How much charge puts FHe¹⁰⁺'s 2pπ level at −12.5?

An electron in ℝ³ has H = −½Δ − λ(9/r_A + 2/r_B) in atomic units, with A and B fixed 1 apart. 2pπ is the lowest level with axial angular momentum 1. We enclose the coupling λ at which its energy is −12.5.

Bounds are rounded outwards (lower ones down, upper ones up), and the denominator ⟨P·WP⟩ is rounded down. Gaps come from the printed bounds.

Put ξ = r_A+r_B, η = r_B−r_A and ψ = (x+iy)e^(−2.5ξ)P(ξ,η), with AB along z. Times 2r_Ar_B, the equation becomes LP = λWP, with W = 11ξ + 7η ≥ 4 and
LP = −(ξ²−1)(P_ξξ − 5P_ξ) − 4ξ(P_ξ − 2.5P) − (1−η²)(P_ηη − 6.25P) + 4ηP_η.
L is symmetric for the weight [(ξ²−1)(1−η²)]e^(−5ξ), under which ξ and η are independent, with ⟨ξ⟩ = 43/30, ⟨ξ²⟩ = 161/75, ⟨η²⟩ = 1/5, ⟨η⁴⟩ = 3/35, ⟨η⁶⟩ = 1/21, ⟨η⁸⟩ = 1/33, ⟨η¹⁰⟩ = 3/143 and ⟨η¹²⟩ = 1/65.

λ is the lowest eigenvalue of this problem, and Temple's bound needs a floor ρ under the second. The values of 1/λ are the eigenvalues of the attraction relative to −½Δ + 12.5. For one charge Z they are (1/5)Z times 1/2 (once), 1/3, 1/4, …, from hydrogen's levels at m = 1. By Weyl's inequality, the sum's second is at most A's second plus B's first. So 1/λ₂ ≤ (9/5)(1/3) + (2/5)(1/2), and ρ = 5/4 will do. Adding the two top ones already gives λ ≥ 10/11.

L acts as
L(1) = 6.25 + 10ξ − 6.25η²,
L(η) = 10.25η + 10ξη − 6.25η³,
L(η²) = −2 + 16.25η² + 10ξη² − 6.25η⁴,
L(η³) = −6η + 24.25η³ + 10ξη³ − 6.25η⁵,
L(η⁴) = −12η² + 34.25η⁴ + 10ξη⁴ − 6.25η⁶,
so P = 4 + 8η + 9η² + 7η³ + 3η⁴ has LP = 7 + 40ξ + 40η + 80ξη + 85.25η² + 90ξη² + 119.75η³ + 70ξη³ + 46.5η⁴ + 30ξη⁴ − 43.75η⁵ − 18.75η⁶ and WP = 44ξ + 28η + 88ξη + 56η² + 99ξη² + 63η³ + 77ξη³ + 49η⁴ + 33ξη⁴ + 21η⁵.
Then ⟨P·LP⟩/⟨P·WP⟩ ≈ 1362.87/1332.52, the mean, is between 1.0227 and 1.0228, so λ ≤ 1.0228. The residual f = LP − 1.02WP is
7 − 4.88ξ + 11.44η − 9.76ξη + 28.13η² − 10.98ξη² + 55.49η³ − 8.54ξη³ − 3.48η⁴ − 3.66ξη⁴ − 65.17η⁵ − 18.75η⁶.
Averaged over η, f² is about 226.69 − 294.80ξ + 99.689ξ², and its exact coefficients give ⟨f²⟩ ≤ 18.2. The variance is at most ⟨f²/W⟩/⟨P·WP⟩, and W ≥ 4 puts that under 18.2/(4×1332.52) ≤ 0.00342. Temple's bound, mean − variance/(ρ − mean), is λ ≥ 1.0227 − 0.00342/(5/4 − 1.0228) ≥ 1.007.

Goerisch's device recovers what W ≥ 4 wastes: for any polynomial w, ⟨f²/W⟩ ≤ 2⟨fw⟩ − ⟨Ww²⟩ + ⟨(f−Ww)²⟩/4. From 4.55 at w = 0, the best w of degrees (0,1) in ξ and η gives 4.51 (λ ≥ 1.0078), (1,2) gives 2.52 (λ ≥ 1.0143), (1,4) gives 1.33 (λ ≥ 1.0183), (2,6) gives 0.912 (λ ≥ 1.0196) and (4,8) gives 0.902 (λ ≥ 1.0197).

At w = 0, dropping any term but the 4 from 4 + 8η + 9η² + 7η³ + 3η⁴ leaves only λ ≤ 1.12 without 8η, [0.00, 1.08] without 9η², [0.67, 1.05] without 7η³ and [0.960, 1.026] without 3η⁴.

Lehmann's method maximizes Temple's bound over all P of given degrees in ξ and η, still with ρ = 5/4. The small w has the same degrees as P, and the large w, which the gap refers to, one more in ξ and two more in η. Each row raises whichever degree turns out to help more.
degrees | λ ≥ (small w) | λ ≥ (large w) | λ ≤ | gap/λ | time
(0,0) | none | none | 1.227 | – | 2 ms
(0,1) | 0.503 | 0.891 | 1.079 | 18% | 3 ms
(0,2) | 0.929 | 0.991 | 1.033 | 4.1% | 4 ms
(0,3) | 0.9979 | 1.0144 | 1.0236 | 0.90% | 6 ms
(0,4) | 1.0125 | 1.0198 | 1.0225 | 0.26% | 10 ms
(1,4) | 1.01973 | 1.02099 | 1.02186 | 0.085% | 30 ms
(1,5) | 1.02144 | 1.02167 | 1.02178 | 0.011% | 40 ms
(1,6) | 1.021582 | 1.021724 | 1.021772 | 0.0047% | 70 ms
(2,6) | 1.0217478 | 1.0217596 | 1.0217649 | 0.00052% | 0.1 s

By scaling, charges 9 and 2 at the distance λ have the energy (−12.5)/λ². By the virial theorem, distance times energy falls as they part, so FHe¹⁰⁺ at 1 has 2pπ above (−12.5)/1.021759 ≥ −12.24.